Testing the textbook uncertainty estimate for a three-term power-law potential in five dimensions

(a) A particle in five dimensions has H = −∇² + V with V = r³ − 4r² − 16/r (ħ²/2m = 1). E₀ is its lowest energy. The kinetic energy here is at least (25/4)/⟨r²⟩. Let C be the minimum over s > 0 of F = 25/(4s²) + V(s). Prove or refute the claim E₀ ≥ C.
(b) E₀ is its lowest energy with angular momentum ℓ = 2. The kinetic energy here is at least (81/4)/⟨r²⟩. Let C be the minimum over s > 0 of F = 81/(4s²) + V(s). The rest is as in (a).
(c) E₀ is its lowest energy with angular momentum ℓ = 3. The kinetic energy here is at least (121/4)/⟨r²⟩. Let C be the minimum over s > 0 of F = 121/(4s²) + V(s). The rest is as in (a).

Bounds, including those on C, are rounded outwards (lower ones down, upper ones up). Gaps and percentages come from the rounded numbers as printed.

(a) The ground state has no node, so work among radial states. Here ∇²ψ = ψ″ + 4ψ′/r, with weight r⁴.

Jensen's inequality would settle it if V were convex in r², but −16/r is concave in it. Here F = s³ − 4s² − 16/s + 25/(4s²), and
  s²(F + 1114/75) = s⁵ − 4s⁴ + 1114s²/75 − 16s + 25/4 = (s − 12/5)²[(s − 2/3)²(s + 32/15) + 12s/25 + 274/3375] + 4013/12500 ≥ 0
while F(5/2) = 125/8 − 25 − 32/5 + 1 = −591/40 = −14.775. So C is at most that, and at least −1114/75 > −14.854.

The state ψ = e^(−ar) has ⟨rⁿ⁺¹⟩/⟨rⁿ⟩ = (n + 5)/(2a), and kinetic energy a². So ⟨H⟩ = a² + 105/(4a³) − 30/a² − 8a, which has a minimum near a = 3.59, and a = 7/2 gives E₀ ≤ 49/4 + 30/49 − 120/49 − 28 = −3447/196 < −17.586. That is less than C, so the claim is false.

A valid lower bound. For real W(r), integrating ‖ψ′ + Wψ‖² by parts gives H = A†A + U, with A = d/dr + W and U = V + div W − W², where div W = W′ + 4W/r (it is enough to treat ψ that vanish near r = 0). As A†A ≥ 0, E₀ ≥ inf U, and a number lies under U if the difference can be written with no negative term. With W = br + a, U = r³ − (b² + 4)r² − 2abr + 5b − a² + (4a − 16)/r, and inf U is largest near a = 4.21 and b = −0.910. For W = 21/5 − 9r/10,
  div W = 84/(5r) − 9/2 and W² = 81r²/100 − 189r/25 + 441/25
  U = r³ − 481r²/100 + 189r/25 − 1107/50 + 4/(5r)
  r(U + 143/8) = r⁴ − 481r³/100 + 189r²/25 − 853r/200 + 4/5 = (r² − 481r/200 + 7/8)² + (81/3520)(r − 11/9)² + 163r²/55000 ≥ 0
so E₀ ≥ −143/8 = −17.875.

So −17.875 ≤ E₀ ≤ −17.586, a gap of 2.3% of the kinetic energy (12.5). Numerically (uncertified) E₀ ≈ −17.6602. On the same scale the lower bound misses it by 1.7%, and the upper by 0.59%. C ≈ −14.7978 lies above the numerical E₀ by 23% of that scale.

(b) Writing ψ = r²Yf(r), with Y a spherical harmonic, makes f a radial function in 9 dimensions, with ∇²f = f″ + 8f′/r and weight r⁸.

Jensen's inequality would settle it if V were convex in r², but −16/r is concave in it. Here F = s³ − 4s² − 16/s + 81/(4s²), and
  s²(F + 38/3) = s⁵ − 4s⁴ + 38s²/3 − 16s + 81/4 = (256/81)(s − 81/32)² + s²(s − 8/3)²(s + 4/3) + 2s²/81 ≥ 0
while F(8/3) = 512/27 − 256/9 − 6 + 729/256 = −87325/6912 < −12.633. So C is at most that, and at least −38/3 > −12.667.

For real W(r), integrating ‖f′ + Wf‖² by parts gives H = A†A + U, with A = d/dr + W and U = V + div W − W², where div W = W′ + 8W/r (it is enough to treat f that vanish near r = 0). With W = kr + b + a/r, U = r³ − (k² + 4)r² − 2bkr − 2ak − b² + 9k + (−2ab + 8b − 16)/r + (7a − a²)/r², and inf U is largest near a = 6.81, b = −6.70 and k = 2.26. For W = 9r/4 − 27/4 + 7/r,
  div W = 81/4 − 54/r + 49/r² and W² = 81r²/16 − 243r/8 + 1233/16 − 189/(2r) + 49/r²
  U = r³ − 145r²/16 + 243r/8 − 909/16 + 49/(2r)
  r(U + 97/8) = r⁴ − 145r³/16 + 243r²/8 − 715r/16 + 49/2 = (r² − 145r/32 + 29/6)² + (541/3072)(r − 1360/541)² + 253/9738 ≥ 0
so E₀ ≥ −97/8 = −12.125. That exceeds C, so the claim is true here.

Upper bound. The mean energy of any trial state is at least E₀. The state f = e^(−a²r²/2) has ⟨rⁿ⁺²⟩/⟨rⁿ⟩ = (n + 9)/(2a²) and ⟨r⟩ = 128/(35√π·a), and kinetic energy 9a²/2. So ⟨H⟩ = 9a²/2 + 128/(7√π·a³) − 18/a² − 512a/(35√π), which has a minimum near a = 0.867, and a = 5/6 gives E₀ ≤ 25/8 + 27648/(875√π) − 648/25 − 256/(21√π) < −11.845.

So −12.125 ≤ E₀ ≤ −11.845, a gap of 8.5% of the kinetic energy (3.31). Numerically (uncertified) E₀ ≈ −11.9927. On the same scale the lower bound misses it by 4.0%, and the upper by 4.5%. C ≈ −12.6346 lies below the numerical E₀ by 19% of that scale.

(c) Writing ψ = r³Yf(r), with Y a spherical harmonic, makes f a radial function in 11 dimensions, with ∇²f = f″ + 10f′/r and weight r¹⁰.

Jensen's inequality would settle it if V were convex in r², but −16/r is concave in it. Here F = s³ − 4s² − 16/s + 121/(4s²), and
  s²(F + 181/16) = s⁵ − 4s⁴ + 181s²/16 − 16s + 121/4 = s(s − 11/4)²(s² + 3s/2 + 11/16) + (15/4)(s − 17/6)² + 13s/256 + 7/48 ≥ 0
while F(11/4) = 1331/64 − 121/4 − 64/11 + 4 = −7935/704 < −11.271. So C is at most that, and at least −181/16 > −11.313.

For real W(r), integrating ‖f′ + Wf‖² by parts gives H = A†A + U, with A = d/dr + W and U = V + div W − W², where div W = W′ + 10W/r (it is enough to treat f that vanish near r = 0). With W = kr + b + a/r, U = r³ − (k² + 4)r² − 2bkr − 2ak − b² + 11k + (−2ab + 10b − 16)/r + (9a − a²)/r², and inf U is largest near a = 7.06, b = −6.98 and k = 2.37. For W = 7r/3 − 41/6 + 83/(12r),
  div W = 77/3 − 205/(3r) + 249/(4r²) and W² = 49r²/9 − 287r/9 + 2843/36 − 3403/(36r) + 6889/(144r²)
  U = r³ − 85r²/9 + 287r/9 − 1919/36 + 367/(36r) + 2075/(144r²)
  r²(U + 32/3) = r⁵ − 85r⁴/9 + 287r³/9 − 1535r²/36 + 367r/36 + 2075/144 = (r − 3)²[r(r − 2)² + (5/9)(r − 8/5)² + 29/210] + (169/1260)(r − 43/26)² ≥ 0
so E₀ ≥ −32/3 > −10.667. That exceeds C, so the claim is true here.

Upper bound. The state f = e^(−a²r²/2) has ⟨rⁿ⁺²⟩/⟨rⁿ⟩ = (n + 11)/(2a²) and ⟨r⟩ = 256/(63√π·a), and kinetic energy 11a²/2. So ⟨H⟩ = 11a²/2 + 512/(21√π·a³) − 22/a² − 4096a/(315√π), which has a minimum near a = 0.900, and a = 7/8 gives E₀ ≤ 539/128 + 262144/(7203√π) − 1408/49 − 512/(45√π) < −10.410.

So −10.667 ≤ E₀ ≤ −10.410, a gap of 5.9% of the kinetic energy (4.39). Numerically (uncertified) E₀ ≈ −10.5645. On the same scale the lower bound misses it by 2.3%, and the upper by 3.5%. C ≈ −11.2719 lies below the numerical E₀ by 16% of that scale.